A moment hierarchy for spins 1/2 on a triangulated polyhedron with 17 vertices

All 17 sites have spin s = 1/2. H = Σ J Sᵢ·Sⱼ over 45 bonds:
J = 1 on the path 1–2–…–17, 1–4, 1–6, 1–7, 2–4, 2–7, 2–16, 2–17, 3–12, 3–16, 4–6, 4–12, 5–11, 5–12, 6–9, 6–11, 7–9, 7–17, 8–14, 8–17, 9–11, 9–14, 10–13, 10–14, 11–13, 12–16, 13–15, 13–16, 14–17, 15–17
It has 131,072 states and 12 site symmetries. Enclose its ground-state energy E₀.

Bounds are rounded outwards (lower ones down, upper ones up). Gaps and percentages come from the printed bounds.

Luttinger–Tisza. As a matrix, J + diag(μ) ⪰ 0 for μ = 2 on {1,3,5,8,10,15} and 3 on {2,4,6,7,9,11,12,13,14,16,17}. Then H + ½Σ μSᵢ² is a sum of squares, and E₀ ≥ −½Σ μ s(s+1) = −½(6×2×0.75 + 11×3×0.75) ≥ −16.8750. With s² instead, unentangled states have ⟨H⟩ ≥ −5.6250.

Or split H into solvable pieces and their symmetry images, and add up the minima. S(A) sums the spins on the sites A:
  0.25 S(1,2,4)² ≥ 0.25×(1/2)×(3/2) = 0.1875 [12 images]
  0.25 S(1,2,7)² ≥ 0.25×(1/2)×(3/2) = 0.1875 [12 images]
  0.25 S(2,7,17)² ≥ 0.25×(1/2)×(3/2) = 0.1875; likewise S(2,16,17)², S(6,7,9)², S(6,9,11)², S(11,12,13)² and S(12,13,16)²
Pairs in several pieces get their full J: 2×0.5 = 1 on 1–2, 1–4, 1–7, 2–4, 2–7, 2–17 (and pairs equivalent by symmetry). Subtract the squares' s(s+1) terms, 22.5×0.75 = 16.875. So E₀ ≥ 12×0.1875 + 12×0.1875 + 6×0.1875 − 16.875 = −11.25. Luttinger–Tisza's optimum would make 0.25 S(2,7,17)² ≈ 0.00, below its minimum.

Singlets on 1–2, 3–12, 5–11, 6–7, 8–14, 9–10, 13–15, 16–17 give E₀ ≤ −8×0.75 = −6.

Matrix-product states of spin 1/2 keeping 10, 30, 100 and 119 multiplets (2 s) certify E₀ ≤ −8.6181, −8.8558, −8.8847 and −8.8848. From below, minimize ⟨H⟩ over moments that obey ⟨O†O⟩ ≥ 0 for O in a growing span of operators, and two commutator conditions that any ground state meets. Quadratics are Sᵢ·Sⱼ, Sᵢ×Sⱼ and the symmetric traceless tensors SᵢᵃSⱼᵇ. Gaps are relative to the best trial energy, −8.8848:
  the identity and the 17 spins, which is Luttinger–Tisza with the best μ (21 moments, <0.1 s): E₀ ≥ −16.8750, gap 90%
  + quadratics on the 45 bonds (241 moments, 0.1 s): E₀ ≥ −9.7924, gap 10%
  + quadratics on 111 pairs within distance 2 (694 moments, 1 s): E₀ ≥ −9.5344, gap 7.3%
  + quadratics on all 136 pairs (704 moments, 1 s): E₀ ≥ −9.4448, gap 6.3%
  + ⟨[H, Sᵢ·Sⱼ×Sₖ]⟩ = 0 (704 moments, 0.9 s): E₀ ≥ −9.4281, gap 6.1%
  + ⟨[O†, [H, O]]⟩ ≥ 0 (704 moments, 6 s): E₀ ≥ −9.3576, gap 5.3%
So −0.55045 ≤ E₀/17 ≤ −0.52263. Entanglement gains at least −5.625 + 8.8848 = 3.2598, and the enclosure's width, 0.4728, is 15% of that.

The quadratics gain 7.4302 in reaching −9.4448. That bound falls to −9.5451 (1% of the gain lost) without Sᵢ·Sⱼ, falls to −9.5451 (1% of the gain lost) without Sᵢ×Sⱼ and falls to −9.4509 (under 1% of the gain lost) without the tensors.

Uncertified mean ⟨Sᵢ·Sⱼ⟩ in the last relaxation (trial state in brackets), for 57 of the 136 pairs:
  distance 1: −0.267 (−0.200) on 12 pairs like 1–2, −0.258 (−0.264) on 6 pairs like 1–4, −0.207 (−0.254) on 6 pairs like 1–7, −0.109 (−0.122) on 6 pairs like 2–4, −0.174 (−0.155) on 12 pairs like 2–7, −0.208 (−0.259) on 3 pairs like 2–17
  distance 2: 0.182 (0.185) on 6 pairs like 1–3
  distance 3: −0.106 (−0.060) on 6 pairs like 1–10
The pieces' gap of 27% arises as the trial state's unrounded correlations give 0.25 S(1,2,4)² ≈ 0.27 against 0.1875, 0.25 S(1,2,7)² ≈ 0.26 against 0.1875 and 0.25 S(2,7,17)² ≈ 0.28 against 0.1875.

With ⟨H⟩ at most the trial energy, quadratics and commutators certify that in any ground state ⟨Sᵢ·Sⱼ⟩, averaged over the 6 pairs like 2–4, is in [−0.356, 0.126], which leaves its sign open. Likewise S(S+1) ≤ 3.5, so the total spin is 1/2.